Temple and Schur bounds for Fe₃Mo as a sulfide-bridged chain

Sites 1, 3 are Fe²⁺ (s = 2); site 2 is Fe³⁺ (s = 5/2); site 4 is Mo³⁺ (s = 3/2). H = Σ J Sᵢ·Sⱼ over 3 bonds (model values, cm⁻¹):
J = 150 on 1–2
J = 120 on 2–3
J = 100 on 3–4
Bound E(S), the lowest energy of total spin S, and find the ground state's spin.

Bounds are rounded outwards (lower ones down, upper ones up), and the squared elements w and the terms of Schur's sum are rounded up. Errors and differences come from the printed numbers.

With S(…) summing spins, H is H₀ = 120 S(1,3)·S₂ plus V = 30 S₁·S₂ + 100 S₃·S₄. If S(1,3) and S(1,2,3) have spins a and b, H₀ has Kambe's levels ε = −60 a(a+1) + 60 b(b+1) − 525. Piece by piece,
  30 S₁·S₂ ≥ −30×2×(5/2 + 1) = −210
  100 S₃·S₄ ≥ −100×(3/2)×(2 + 1) = −450
So V ≥ −210 − 450 = −660.

By Weyl, a sector's nth level is at least its nth ε − 660; ρ is this bound for n = 2. Its first Kambe state has ⟨H⟩ = η ≥ E, where each bond of V adds J × projection factors × the dot product of the groups it joins. V's squared elements w to other states follow from 6j symbols, and only nonzero ones are listed. Temple gives E ≥ η − Σw/(ρ − η) if η < ρ. The Schur complement gives E ≥ L if L < ρ and Σ w/(ε − 660 − L) ≤ η − L.

S = 0, 4 multiplets: (a, b) = (4, 3/2) at ε = −1500, (3, 3/2) at −1020, (2, 3/2) at −660, (1, 3/2) at −420.
  η = −1500 + 30×(1/2)×(−25/2) + 100×(−15/4) = −2062.5, and ρ = −1680.
  To (3, 3/2) at −1020: w = (30 + 100)²×135/112 < 20371
  Temple: E ≥ −2062.5 − 20371/382.5 ≥ −2115.8.
  Schur: L = −2109.9 works, as 20371/429.9 ≤ 47.39 ≤ 47.4.

S = 1, 11 multiplets: (a, b) = (4, 3/2) at ε = −1500, (3, 1/2) at −1200, (4, 5/2) at −1200, (3, 3/2) at −1020, …
  η = −1500 + 30×(1/2)×(−25/2) + 100×(−11/4) = −1962.5, and ρ = −1860.
  To (3, 1/2) at −1200: w = 100²×15/14 < 10715
  To (4, 5/2) at −1200: w = 100²×3/4 = 7500
  To (3, 3/2) at −1020: w = (15×30 + 11×100)²×3/560 < 12871
  To (3, 5/2) at −720: w = 100²×3/140 < 214.3
  Temple: E ≥ −1962.5 − 31300.3/102.5 ≥ −2267.9, worse than Weyl's −2160.
  Schur: L = −2078.5 works, as 10715/218.5 + 7500/218.5 + 12871/398.5 + 214.3/698.5 ≤ 49.04 + 34.33 + 32.3 + 0.31 = 115.98 ≤ 116.

S = 2, 15 multiplets: (a, b) = (4, 3/2) at ε = −1500, (3, 1/2) at −1200, (4, 5/2) at −1200, (3, 3/2) at −1020, …
  η = −1500 + 30×(1/2)×(−25/2) + 100×(−3/4) = −1762.5, and ρ = −1860.
  To (3, 1/2) at −1200: w = 100²×27/14 < 19286
  To (4, 5/2) at −1200: w = 100²×7/4 = 17500
  To (3, 3/2) at −1020: w = (5×30 + 100)²×27/560 < 3014
  To (3, 5/2) at −720: w = 100²×1/20 = 500
  Temple fails, as η ≥ ρ.
  Schur: L = −2013 works, as 19286/153 + 17500/153 + 3014/333 + 500/633 ≤ 126.06 + 114.38 + 9.06 + 0.79 = 250.29 ≤ 250.5.

S = 3, 16 multiplets: (a, b) = (4, 3/2) at ε = −1500, (4, 5/2) at −1200, (3, 3/2) at −1020, (4, 7/2) at −780, …
  η = −1500 + 30×(1/2)×(−25/2) + 100×(9/4) = −1462.5, and ρ = −1860.
  To (4, 5/2) at −1200: w = 100²×2 = 20000
  To (3, 3/2) at −1020: w = (5×30 − 3×100)²×27/560 < 1085
  To (3, 5/2) at −720: w = 100²×2/35 < 571.5
  Temple fails, as η ≥ ρ.
  Schur: L = −1905.8 works, as 20000/45.8 + 1085/225.8 + 571.5/525.8 ≤ 436.69 + 4.81 + 1.09 = 442.59 ≤ 443.3.

Diagonalization certifies −2090.810 ≤ E(0) ≤ −2090.809. Errors from that upper end, relative to η − E ≈ −2062.5 + 2090.809 = 28.309, with Schur and Ritz keeping the lowest Kambe states exactly:
  Weyl: ≥ −2160 (244%)
  Temple: ≥ −2115.8 (88%)
  1 state: ≥ −2109.9 (67%), ≤ −2062.5 (100%)
  2 states: ≥ −2092.1 (4.6%), ≤ −2089.0 (6.4%)
  3 states: ≥ −2090.865 (0.20%), ≤ −2090.732 (0.27%)
Second-order perturbation theory, −2062.5 − 20371/480 ≈ −2104.9, is too low by 50% of η − E.

For other spins Weyl gives E(4) ≥ −1860 from (4, 5/2), E(5) ≥ −1440 from (4, 7/2), E(6) ≥ −900 from (4, 9/2), and no less for the rest. So S = 0 is lowest, by between −2078.5 + 2090.809 = 12.309 and −1962.5 + 2090.81 = 128.31 cm⁻¹.